Raising a lower bound with T1 and T2 operators, a few at a time: two Cl–O σ bonds of dichlorine monoxide with its Cl1–O and O–Cl3 bonds stretched to 2.95 Å, with one electron added

Dichlorine monoxide (Cl₂O, SMILES ClOCl, with its heavy atoms numbered from the left), with its Cl1–O and O–Cl3 bonds stretched from 1.69 to 2.95 Å. We keep 4 electrons in 4 localized RHF/6-31G orbitals, and freeze the other 38. Filled in the mean field: 1 = σ(Cl1–O), 2 = σ(O–Cl3). Empty: 3 = σ*(Cl1–O), 4 = σ*(O–Cl3).

Let a_p and b_p remove an up and a down electron from orbital p, and E_pq = a_p†a_q + b_p†b_q. Then H = Σ h_pq E_pq + ½ Σ (pq|rs) (E_pq E_rs − δ_qr E_ps) is defined by these rounded integrals, with h_pq = h_qp and (pq|rs) = (qp|rs) = (rs|pq). Any others are set to zero. That can drop small repulsion integrals, apart from their mean field, which we add to h. With that and the rounding, this H is only a model of the active space. Energies are in millihartree.
h11 = −1438, h22 = −1438, h33 = −1385, h44 = −1385, h12 = 3, h13 = 346, h24 = −346, h34 = 8
(11|11) = 415, (11|22) = 296, (11|33) = 423, (11|44) = 297, (22|22) = 415, (22|33) = 297, (22|44) = 423, (33|33) = 440, (33|44) = 300, (44|44) = 440
(12|12) = 9, (13|13) = 222, (14|14) = 10, (23|23) = 10, (24|24) = 222, (34|34) = 10
(11|13) = −67, (11|24) = 144, (22|13) = −144, (22|24) = 67, (33|13) = −61, (33|24) = 149, (44|13) = −149, (44|24) = 61
(12|14) = 9, (12|23) = −9, (12|34) = −10, (13|24) = −107, (14|23) = −10, (14|34) = −10, (23|34) = 10

Here we add one electron, and keep the same orbitals and geometry.

E₀ is the lowest energy of this finite-basis H for N↑ = 3 up and N↓ = 2 down electrons. Write u_p = a_p†a_p and d_p = b_p†b_p for the occupations. ⟨H⟩ is linear in the moments, the expectation values of normal-ordered products, which make up the reduced density matrices (RDMs). As H is real, we can take the state to be real, so that a product and its adjoint have the same moment. Minimizing ⟨H⟩ over all values of the moments that meet a chosen set of necessary conditions is a semidefinite program, and gives a lower bound (the variational 2-RDM method, or bootstrap).

The N-representability conditions that we impose are:
- Sum rules: ⟨(N↑ − 3)X⟩ = ⟨(N↓ − 2)X⟩ = 0, where X is 1, a_p†a_q or b_p†b_q.
- The square O†O has ⟨O†O⟩ ≥ 0 for every real combination O of the operators in a chosen basis, so that their moment matrix ⟨A†B⟩ is positive semidefinite. It has a block for each way of changing N↑ and N↓: a†a (with b†b and 1), a†b, b†a, aa, ba, bb, a†a†, a†b†, b†b†, a, b, a† and b†. Complete blocks give the P (pair), Q (hole pair) and G (particle–hole) conditions.

For a cubic operator O, the three-body terms cancel in the anticommutator {O†, O} = O†O + OO†, which we take as its square. So ⟨{O†, O}⟩ ≥ 0 is one more condition on the same moments (Erdahl). Cubic operators in the basis get blocks of their own, with entries ⟨{A†, B}⟩. The blocks are a†aa (with b†ba), b†bb (with a†ba), a†bb and b†aa, which if complete give the T2 condition, and aaa, baa, bba and bbb, which give T1. As in the T2′ condition, blocks a†aa and b†bb can also take linear operators L′ and L″, through ⟨(O + L′)†(O + L′) + (O + L″)(O + L″)†⟩ ≥ 0. We still write this as ⟨{O†, O}⟩, counting L′ and L″ among O's terms and marking them, as in a1′ and a1″.

This H is small enough to diagonalize, so we do that first. To make a trial state, we take the main kets of the exact lowest state, and optimize and round their amplitudes. This trial state, which we don't normalize, gives an upper bound. In its kets, pq creates the singlet pair a_p†b_q† + a_q†b_p†, pp creates a_p†b_p†, and a lone p creates a_p†.
ψ = 100|11 22 3⟩ − 100|11 22 4⟩ − 61|11 44 3⟩ + 61|22 33 4⟩ + 49|11 34 2⟩ + 49|22 34 1⟩ − 45|11 44 2⟩ − 45|22 33 1⟩ + 42|33 44 1⟩ + 42|33 44 2⟩ + 26|12 33 4⟩ − 26|12 44 3⟩ + 13|11 24 3⟩ + 13|13 22 4⟩ − 9|13 44 2⟩ + 9|24 33 1⟩ − 4|11 33 2⟩ − 4|22 44 1⟩
Its energy is U ≈ −4156.390. The orbitals hold 1.54, 1.54, 0.96 and 0.96 electrons. By the gap we mean U minus the lower bound, and by a gain or loss a rise or fall of the lower bound. We also use E₀ to judge our progress and decide when to stop.

We start with every linear and quadratic operator in the basis. The bound is then −4166.50.

At each step we look for single operators or small groups that would rule out the current minimizer, and shortlist them, mainly by cheap estimates that use ψ. We try each candidate by solving again, and keep the one that raises the bound most per operator. Those that we show or work through are picked afterwards: the winner, and a sample that favours large gains and violations. Choices are made before rounding, and ties or very near ties are broken arbitrarily. Gains, losses and computed bounds follow from the rounded gaps, so a very small gain or loss shows as zero. Moments, matrix entries, weights and other diagnostics are each rounded from unrounded values, so they can disagree in the last digits, or show as zero when small. Numbers are computed in floating point unless they are called proved. Proved bounds are rounded outwards, and the windows between them come from the printed numbers. By the minimizer we mean the optimal moments, taken near their analytic centre if they aren't unique.

The dual solution is a certificate: it writes ⟨H⟩ as the bound plus nonnegative terms, such as weighted squares. A term's slack is its value in ψ, so the slacks add up to the gap and show where the bound, or ψ, falls short. In a tight certificate, an operator's square can therefore have a large weight only if the operator nearly annihilates ψ. A certificate's split into squares isn't unique, so squares that we quote in different places can come from different splits. If a square averages to −v at the minimizer, forcing it up to zero should raise the bound by about kv²/2, where k is its stiffness. A new operator often gains more than that, since it allows other squares too. One extra solve gives the stiffness of every square: 1/k = gᵀ(∇²Φ)⁻¹g, where g is the gradient of that average with respect to the independent moments, and Φ = −μ Σ log det is the interior-point solver's barrier, summed over the blocks and scalar inequalities, at the central path's point with μ = gap/200.

Step 1. The gap is 10.11. We try 22 candidates, and show 11.
Slack in each block or other part of the certificate, leaving out any that rounds to zero: a†a 7.0, a†b 1.6, bb 0.1, a†b† 1.3, b†b† 0.1.
Terms with most slack, taking at most one from each block: the square of a1†a3 − a2†a4 + 0.97 b1†b3 − 0.97 b2†b4 + … with weight 74 has 5.7.
(a) The minimizer has ⟨u3d2⟩ = 0.463 (0.433 in ψ) and ⟨d2d4⟩ = 0.045 (0.069 in ψ). For A = a3†b4b2,
⟨{A†, A}⟩ = ⟨u3⟩ − ⟨u3d2⟩ − ⟨u3d4⟩ + ⟨d2d4⟩ = −0.052
So O = A has ⟨{O†, O}⟩ = −0.052, against 0.016 in ψ.
Adding a3†b4b2 would give the enlarged matrix the lowest eigenvalue −0.052, whose eigenvector's square has stiffness 1700, which suggests a gain of 2.3. It gains 1.62.
(b) The minimizer has ⟨u3d3⟩ = 0.17 (0.23 in ψ) and ⟨d1⟩ = 0.714 (0.685 in ψ). For A = b3b1a3,
⟨{A†, A}⟩ = 1 − ⟨u3⟩ − ⟨d1⟩ − ⟨d3⟩ + ⟨u3d1⟩ + ⟨u3d3⟩ + ⟨d1d3⟩ = −0.052
So O = A has ⟨{O†, O}⟩ = −0.052, against 0.016 in ψ.
Adding b3b1a3 would give eigenvalue −0.052 and stiffness 1700, so we expect 2.3. It gains 1.62.
(c) The minimizer has ⟨u4d4⟩ = 0.17 (0.23 in ψ) and ⟨d2⟩ = 0.714 (0.685 in ψ). For A = b4b2a4,
⟨{A†, A}⟩ = 1 − ⟨u4⟩ − ⟨d2⟩ − ⟨d4⟩ + ⟨u4d2⟩ + ⟨u4d4⟩ + ⟨d2d4⟩ = −0.052
So O = A has ⟨{O†, O}⟩ = −0.052, against 0.016 in ψ.
Adding b4b2a4 would give eigenvalue −0.052 and stiffness 1700, so we expect 2.3. It gains 1.62.
Gains from other candidates: b2†b3a1, b4†b1a1 and b4†b3a3 → 0.00; b4†b1a1, b4†b3a1 and b4†b3a3 → 0.00; a2†b1a1, a4†b3a3 and b4†b3b1 → 0.03; a2†b1a3, a4†b3a3 and b4†b3b1 → 0.17; a2†b3a3, a4†b3a3 and b4†b3b1 → 0.08; a2†b4b2, a3†b3b2 and a4†b4b2 → 0.00; a4†b3b1 → 1.62; b3b1a2, b4b1a3 and b3b1a4 → 0.00.
We keep a3†b4b2, which takes two electrons from σ(O–Cl3) and σ*(O–Cl3) and puts one into σ*(Cl1–O).

Step 2. The gap is 8.49. We try 27 candidates, and show 8.
(a) The minimizer has ⟨a1†a3⟩ = 0.00 (−0.07 in ψ; coefficient 692 in ⟨H⟩, counting every term with this moment) and ⟨d2d4⟩ = 0.043 (0.069 in ψ). For A = a3†b4b2 and B = a1†b4b2,
⟨{A†, A}⟩ = ⟨u3⟩ − ⟨u3d2⟩ − ⟨u3d4⟩ + ⟨d2d4⟩ = 0
⟨{A†, B}⟩ = ⟨a1†a3⟩ − ⟨d2a1†a3⟩ − ⟨d4a1†a3⟩ = 0.045, ⟨{B†, B}⟩ = ⟨u1⟩ − ⟨u1d2⟩ − ⟨u1d4⟩ + ⟨d2d4⟩ = 0.05
So O = A − 0.6B has ⟨{O†, O}⟩ = −0.036, against 0.0011 in ψ.
Adding a1†b4b2 would give eigenvalue −0.027 and stiffness 1100, so we expect 0.40. It gains 0.72.
(b) The minimizer has ⟨d2d4⟩ = 0.043 (0.069 in ψ). For A = a3†b4b2 and B = a4†b4b1,
⟨{A†, A}⟩ = ⟨u3⟩ − ⟨u3d2⟩ − ⟨u3d4⟩ + ⟨d2d4⟩ = 0
⟨{A†, B}⟩ = −⟨a3†b1†b2a4⟩ = −0.0127, ⟨{B†, B}⟩ = ⟨u4⟩ − ⟨u4d1⟩ − ⟨u4d4⟩ + ⟨d1d4⟩ = 0.14
So O = A + 0.1B has ⟨{O†, O}⟩ = −0.0011, against 0.016 in ψ.
Adding a4†b4b1 would give eigenvalue −0.0011 and stiffness 24000, so we expect 0.01. It gains 0.05.
(c) The minimizer has ⟨u4d4⟩ = 0.18 (0.23 in ψ) and ⟨d2a2†a4⟩ = −0.04 (0.02 in ψ; coefficient 134 in ⟨H⟩). For A = b4b2a4 and B = b4b2a2,
⟨{A†, A}⟩ = 1 − ⟨u4⟩ − ⟨d2⟩ − ⟨d4⟩ + ⟨u4d2⟩ + ⟨u4d4⟩ + ⟨d2d4⟩ = −0.021
⟨{A†, B}⟩ = −⟨a2†a4⟩ + ⟨d2a2†a4⟩ + ⟨d4a2†a4⟩ = −0.027, ⟨{B†, B}⟩ = 1 − ⟨u2⟩ − ⟨d2⟩ − ⟨d4⟩ + ⟨u2d2⟩ + ⟨u2d4⟩ + ⟨d2d4⟩ = 0.03
So O = A + 0.4B has ⟨{O†, O}⟩ = −0.038, against 0.0017 in ψ.
Adding b4b2a2 and b4b2a4 would give eigenvalue −0.032 and stiffness 810, so we expect 0.41. They gain 0.72, and separately they gain 0.00 and 0.26.
Gains from other candidates: a1†b4b3 → 0.06; a2†b3b1, a4†b3b1 and a4†b4b2 → 0.76; a3†b4b1 → 0.05; b3b1a1 and b3b1a3 → 0.72; b4b2a4 → 0.26.
We keep a1†b4b2, which takes two electrons from σ(O–Cl3) and σ*(O–Cl3) and puts one into σ(Cl1–O). To see why a3†b4b2 and a1†b4b2 go together, note that (a3†b4b2)†|12 33 4⟩ = (a1†b4b2)†|11 34 2⟩. These kets have amplitudes 26 and 49 in ψ, so they cancel in the adjoint of a3†b4b2 − 0.53 a1†b4b2. Its square averages to 0.00081 in ψ, against 0.016 for a3†b4b2 alone. The new certificate has a1†b4b2 in the square of a3†b4b2 − 0.37 a1†b4b2, with weight 44.

Step 3. The gap is 7.77. We try 43 candidates, and show 4.
Gains from some candidates: a1†b2b1 and a3†b4b3 → 0.03; a1†b3b1, a2†b2b1, a2†b4b1, a2†b4b3 and a4†b4b1 → 0.36; a3†b3b1 → 0.04; b2b1a1, b4b1a1, b4b3a1, b3b1a2 and b4b1a3 → 0.21.
A larger group can help where its members can't. So when progress is slow, we may also add many of a block's operators at once, and repeatedly drop those that the certificate needs least. Of the groups along the way that are small enough for one step (never over 14) and keep over 15% of the gain that the pruning starts with, we take the one that gains most per operator. Blocks that are hardly violated or lack fewer than four operators are left out. A dash means that the operators added gain too little to be worth pruning, or that pruning left no such group. In blocks a†aa and b†bb the pruning starts from only 64 of the missing operators.
block | lowest eigenvalue if complete | missing operators | gain from all | group left by pruning | its gain | per operator
a†aa | −0.056 | 96 | 4.64 | u2a4, u4a2, b1†b3a2, d2a2, b2†b4a2, d2a4, b2†b4a4, b3†b1a2, d3a2, b3†b1a4, d3a4, b4†b2a2, d4a2, b4†b2a4 | 0.38 | 0.027
b†bb | −0.049 | 96 | 4.10 | a1†b2a3, a1†b3a4, u2b2, u2b4, a2†b2a4, d1b2, d1b4, b1†b3b2, d2b4, b3†b2b1, b4″ | 0.72 | 0.065
a†bb | −0.038 | 22 | 2.96 | a1†b2b1, a1†b4b1, a1†b3b2, a1†b4b3, a2†b2b1, a2†b4b1, a2†b4b2, a2†b4b3, a3†b2b1, a3†b4b1, a3†b3b2, a3†b4b3, a4†b2b1, a4†b3b2 | 1.87 | 0.13
bba | −0.038 | 24 | 2.96 | b2b1a1, b4b1a1, b4b3a1, b2b1a2, b4b1a2, b3b2a2, b4b2a2, b4b3a2, b2b1a4, b3b2a4, b4b2a4, b4b3a4 | 1.08 | 0.090
We keep a1†b2b1, a1†b4b1, a1†b3b2, a1†b4b3, a2†b2b1, a2†b4b1, a2†b4b2, a2†b4b3, a3†b2b1, a3†b4b1, a3†b3b2, a3†b4b3, a4†b2b1 and a4†b3b2.

Step 4. The gap is 5.90. We try 19 candidates, and show 7.
Slack by part: a†a 3.6, a†b 0.8, a†b† 0.9, a†bb 0.6.
Terms with most slack: the square of b2†b4 + 0.93 a2†a4 − 0.91 b1†b3 − 0.79 a1†a3 + … with weight 77 has 3.6.
Gains from some candidates: a1†b3b1, a4†b4b1 and a4†b4b3 → 0.67; a2†b3b1 → 0.01; a3†b3b1 → 0.09; a4†b3b1 → 0.09; a4†b3b1 and a4†b4b2 → 0.14; a4†b4b3 → 0.27; b4b2a2 and b4b2a4 → 0.03.
We again add many operators at once and prune them. In blocks a†aa and b†bb the pruning starts from only 64 of the missing operators.
block | lowest eigenvalue if complete | missing operators | gain from all | group left by pruning | its gain | per operator
a†aa | −0.036 | 96 | 3.12 | – | – | –
b†bb | −0.035 | 96 | 2.85 | u2b2, u2b4, a2†b2a4, a3†b1a2, a3†b3a2, u3b4, a4†b2a2, d1b2, d2b4, b3†b2b1, b4′ | 0.26 | 0.024
a†bb | −0.029 | 8 | 1.09 | a4†b4b1, a4†b4b3 | 0.54 | 0.27
bba | −0.029 | 24 | 1.09 | b4b2a1, b2b1a2, b4b1a2, b3b2a2, b4b3a2, b2b1a4, b4b1a4, b3b2a4, b4b3a4 | 0.63 | 0.070
We keep a4†b4b1 and a4†b4b3.

Step 5. The gap is 5.36. We try 16 candidates, and show 5.
Gains from some candidates: a1†b3b1 → 0.13; a2†b3b2 → 0.12; a3†b3b1 → 0.01; a4†b4b2 → 0.07; b3b1a2, b4b2a2 and b4b2a4 → 0.02.
We again add many operators at once and prune them. In blocks a†aa and b†bb the pruning starts from only 64 of the missing operators.
block | lowest eigenvalue if complete | missing operators | gain from all | group left by pruning | its gain | per operator
a†aa | −0.023 | 96 | 2.66 | – | – | –
b†bb | −0.023 | 96 | 2.45 | – | – | –
a†bb | −0.019 | 6 | 0.55 | a1†b3b1, a2†b3b2 | 0.26 | 0.13
bba | −0.019 | 24 | 0.55 | b2b1a1, b4b1a1, b4b2a1, b4b3a1, b2b1a2, b4b1a2, b3b2a2, b4b2a2, b4b3a2, b2b1a4, b4b1a4, b3b2a4, b4b2a4, b4b3a4 | 0.35 | 0.025
We keep a1†b3b1 and a2†b3b2.

Step 6. The gap is 5.10. We try 10 candidates, and show 7.
The minimizer has ⟨a2†a4⟩ = −0.01 (0.07 in ψ; coefficient −692 in ⟨H⟩). For A = a4†b3b1, B = a2†b3b1 and C = a1†b3b2,
⟨{A†, A}⟩ = ⟨u4⟩ − ⟨u4d1⟩ − ⟨u4d3⟩ + ⟨d1d3⟩ = 0.0111
⟨{A†, B}⟩ = ⟨a2†a4⟩ − ⟨d1a2†a4⟩ − ⟨d3a2†a4⟩ = −0.0332, ⟨{B†, B}⟩ = ⟨u2⟩ − ⟨u2d1⟩ − ⟨u2d3⟩ + ⟨d1d3⟩ = 0.076
⟨{A†, C}⟩ = −⟨a1†b1†b2a4⟩ = −0.007, ⟨{B†, C}⟩ = −⟨a1†b1†b2a2⟩ = −0.011, ⟨{C†, C}⟩ = ⟨u1⟩ − ⟨u1d2⟩ − ⟨u1d3⟩ + ⟨d2d3⟩ = 0.19
So O = A + 0.4B + 0.1C has ⟨{O†, O}⟩ = −0.0037, against 0.0030 in ψ.
Adding a2†b3b1 and a4†b3b1 would give eigenvalue −0.012 and stiffness 2400, so we expect 0.17. They gain 0.24, and separately they gain 0.03 and 0.13.
Other candidates:
add | lowest eigenvector of the enlarged matrix | eigenvalue −v | eigenvector's square in ψ | k | kv²/2 | gain
a2†b3b1 | 0.6 a2†b3b2 + 0.4 a1†b2b1 − 0.3 a1†b3b2 − 0.1 a2†b3b1 + … | −0.0010 | 0.0021 | 7900 | <0.01 | 0.03
a3†b3b1 | 0.5 a4†b4b1 + 0.4 a1†b3b1 − 0.3 a3†b3b1 + 0.3 a4†b4b3 + … | −0.0034 | 0.0033 | 1800 | 0.01 | 0.03
a4†b3b1 | 0.5 a4†b3b1 − 0.4 a1†b2b1 + 0.4 a2†b3b2 − 0.2 a3†b4b1 + … | −0.0055 | 0.0038 | 4000 | 0.06 | 0.13
a4†b4b2 | 0.5 a3†b3b2 − 0.4 a2†b4b2 + 0.3 a3†b4b3 − 0.3 a4†b4b2 + … | −0.0036 | 0.0034 | 2000 | 0.01 | 0.04
b4b1a1, b4b2a2, b4b2a4 | 0.9 b4b2a4 + 0.4 b4b2a2 − 0.05 b4b1a1 | −0.0034 | 0.0013 | 4200 | 0.02 | 0.04
b4b2a2, b4b2a4 | 0.9 b4b2a4 + 0.4 b4b2a2 | −0.0029 | 0.0012 | 4200 | 0.02 | 0.03
We keep a4†b3b1, which takes two electrons from σ(Cl1–O) and σ*(Cl1–O) and puts one into σ*(O–Cl3).

Step 7. The gap is 4.97. We try 6 candidates, and show 4.
(a) The minimizer has ⟨d2a2†a4⟩ = −0.04 (0.02 in ψ; coefficient 134 in ⟨H⟩) and ⟨u4d4⟩ = 0.19 (0.23 in ψ). For A = b4b2a4 and B = b4b2a2,
⟨{A†, A}⟩ = 1 − ⟨u4⟩ − ⟨d2⟩ − ⟨d4⟩ + ⟨u4d2⟩ + ⟨u4d4⟩ + ⟨d2d4⟩ = 0.0118
⟨{A†, B}⟩ = −⟨a2†a4⟩ + ⟨d2a2†a4⟩ + ⟨d4a2†a4⟩ = −0.0337, ⟨{B†, B}⟩ = 1 − ⟨u2⟩ − ⟨d2⟩ − ⟨d4⟩ + ⟨u2d2⟩ + ⟨u2d4⟩ + ⟨d2d4⟩ = 0.075
So O = A + 0.4B has ⟨{O†, O}⟩ = −0.0032, against 0.0017 in ψ.
Adding b4b2a2 and b4b2a4 would give eigenvalue −0.0029 and stiffness 5200, so we expect 0.02. They gain 0.03, though neither helps alone.
(b) The minimizer has ⟨d2a2†a4⟩ = −0.04 (0.02 in ψ; coefficient 134 in ⟨H⟩) and ⟨u4d4⟩ = 0.19 (0.23 in ψ). For A = b4b2a4, B = b4b2a2 and C = b2b1a4,
⟨{A†, A}⟩ = 1 − ⟨u4⟩ − ⟨d2⟩ − ⟨d4⟩ + ⟨u4d2⟩ + ⟨u4d4⟩ + ⟨d2d4⟩ = 0.0118
⟨{A†, B}⟩ = −⟨a2†a4⟩ + ⟨d2a2†a4⟩ + ⟨d4a2†a4⟩ = −0.0337, ⟨{B†, B}⟩ = 1 − ⟨u2⟩ − ⟨d2⟩ − ⟨d4⟩ + ⟨u2d2⟩ + ⟨u2d4⟩ + ⟨d2d4⟩ = 0.075
⟨{A†, C}⟩ = ⟨b1†b4⟩ − ⟨u4b1†b4⟩ − ⟨d2b1†b4⟩ = 0.008, ⟨{B†, C}⟩ = −⟨a2†b4†b1a4⟩ = 0.01, ⟨{C†, C}⟩ = 1 − ⟨u4⟩ − ⟨d1⟩ − ⟨d2⟩ + ⟨u4d1⟩ + ⟨u4d2⟩ + ⟨d1d2⟩ = 0.27
So O = A + 0.4B − 0.04C has ⟨{O†, O}⟩ = −0.0037, against 0.0014 in ψ.
Adding b4b2a2, b2b1a4 and b4b2a4 would give eigenvalue −0.0032 and stiffness 5200, so we expect 0.03. They gain 0.03, though none of them helps alone.
Gains from other candidates: a2†b3b1 → 0.11; a3†b3b1 → 0.02.
We keep a2†b3b1, which takes two electrons from σ(Cl1–O) and σ*(Cl1–O) and puts one into σ(O–Cl3). Note that (a4†b3b1)†|12 44 3⟩ = (a2†b3b1)†|22 34 1⟩. These kets have amplitudes −26 and 49 in ψ, so they cancel in the adjoint of a4†b3b1 + 0.53 a2†b3b1. Its square averages to 0.00081 in ψ, against 0.016 for a4†b3b1 alone. The new certificate has a2†b3b1 in the square of a4†b3b1 + 0.46 a2†b3b1 − 0.38 a1†b2b1 + 0.27 a1†b3b2 + …, with weight 26.

At step 6 we also tried adding many operators at once and pruning them, but got no better small group. With 22 operators added, the bound is −4161.25 and the gap is 4.86. We stop here, after trying two more steps and undoing them, because they gain little per operator. The first one's best candidate, a3†b3b1, would gain only 0.04. Adding many operators at once and pruning them gives no better small group.

To judge what completing one block would gain, we can add up kv²/2 over the negative eigenvectors that it would have at the last minimizer:
block | lowest eigenvalue | Σ kv²/2 | gain
a†aa | −0.016 | 3.1 | 2.41
b†bb | −0.019 | 3.7 | 2.14
a†bb | −0.0054 | 0.03 | 0.05
b†aa | 0.0042 | 0 | 0.00
aaa | 0.11 | 0 | 0.00
baa | 0.0053 | 0 | 0.00
bba | −0.0054 | 0.03 | 0.05
bbb | 0 | 0 | 0.00
Completing every cubic block would leave a gap of 2.130.

Call an orbital full if it holds over 1.5 electrons in ψ, empty if under 0.5, and otherwise half-full. This is what the bound loses when a whole class of operators is taken out of the basis, leaving aside the constant and any linear operators:
takes electrons from | puts them into | operators | loss
full, full | full | 2 | 2.33
full, half-full | full | 8 | 3.05
half-full, half-full | full | 2 | 1.95
full, full | half-full | 2 | 1.53
full, half-full | half-full | 6 | 5.09
half-full, half-full | half-full | 2 | 1.31

A cheaper search takes the candidate with the highest score per operator at each step, without trying the others. Let −v be the lowest eigenvalue that the candidate's block would have at the minimizer, and s the average in ψ of that eigenvector's square. From the same start, each score picks up to 16 operators, and stops sooner if it finds no candidate that fits. These are its picks, and the gap after each:
By the violation v: a3†b4b2 → 8.49; a1†b4b2 → 7.77; a3†b3b1 → 7.73; a2†b2b1, a2†b4b1, a2†b4b3 and a4†b4b3 → 7.55; a1†b3b1 and a4†b4b1 → 7.02; a4†b2b1 → 6.89; a2†b3b2 → 6.82; a4†b3b2 → 6.68; a4†b3b1 → 6.63; a2†b3b1 → 6.47; a1†b2b1 → 6.36; a1†b3b2 → 6.30.
By the relative violation v/(v + s): a3†b4b2 → 8.49; a1†b4b2 → 7.77; a3†b3b1 → 7.73; a4†b2b1 → 7.70; b4b2a2 and b4b2a4 → 7.65; b4b3a3 → 7.62; a2†b2b1 → 7.60; a2†b4b1 → 7.58; a2†b3b2 → 7.50; a4†b4b1 → 7.42; a1†b3b1 → 7.25; a4†b4b3 → 7.17; a2†b4b3 → 6.66; a2†b3b1 → 6.59; a4†b3b2 → 6.49.
By their product v²/(v + s): a3†b4b2 → 8.49; a1†b4b2 → 7.77; a3†b3b1 → 7.73; a2†b2b1, a2†b4b1, a2†b4b3 and a4†b4b3 → 7.55; a1†b3b1 and a4†b4b1 → 7.02; a4†b2b1 and a4†b3b2 → 6.80; a2†b3b2 → 6.68; a4†b3b1 → 6.63; a2†b3b1 → 6.47; a1†b2b1 → 6.36; a1†b3b2 → 6.30.
By the estimate kv²/2, capped at gap × v/(v + s): a4†b3b1 → 8.49; a2†b3b1 → 7.77; a3†b2b1 → 7.73; a1†b2b1, a1†b3b2, a1†b4b3 and a3†b3b2 → 7.46; a3†b4b3 → 7.28; a2†b4b2 → 7.00; a3†b4b1 → 6.87; a1†b4b1 → 6.75; a2†b2b1, a2†b4b1, a2†b4b3 and a4†b3b2 → 6.31; a4†b2b1 → 6.06.
The search above, which also added many operators at once and pruned them, left 5.90 after 16 operators.

The sum-of-squares certificate for the conditions that we chose, rounded to rational numbers and verified in exact arithmetic, proves E₀ ≥ −4161.26. These are some of its main squares:
weight | operator | slack
167 | a1†b1† + 0.81 a3†b3† + 0.54 a1†b3† + 0.52 a3†b1† + … | 0.11
63 | b1†b3 − b2†b4 + 0.89 a1†a3 − 0.89 a2†a4 + … | 3.04
27 | a1†b2b1 − 0.69 a1†b3b2 − 0.5 a2†b2b1 + 0.49 a3†b3b2 + … | 0.20
26 | a3†b4b2 − 0.45 a1†b4b2 + 0.39 a2†b2b1 − 0.28 a2†b4b1 + … | 0.06
16 | a2†b2b1 − 0.71 a2†b4b1 − 0.61 a4†b4b1 − 0.56 a2†b4b3 + … | 0.08
8.9 | a1†b4b1 − 0.45 a3†b4b1 − 0.43 a2†b3b2 + 0.35 a1†b4b3 + … | 0.06
Note that a1†b1†|22 33 4⟩ = a3†b3†|11 22 4⟩. These kets have amplitudes 61 and −100 in ψ, so they cancel in a1†b1† + 0.61 a3†b3†. Its square averages to 0.0049 in ψ, against 0.12 for a1†b1† alone.
Note that (a1†b4b1)†|22 33 1⟩ = (a1†b4b3)†|11 22 3⟩. These kets have amplitudes −45 and 100 in ψ, so they cancel in the adjoint of a1†b4b1 + 0.45 a1†b4b3. Its square averages to 0.033 in ψ, against 0.087 for a1†b4b1 alone.

With the trial state, we have proved −4161.26 ≤ E₀ ≤ −4156.39, a window of 4.87. Our earlier diagonalization gave E₀ ≈ −4156.59, so the lower bound is off by 4.67 and the upper by 0.20.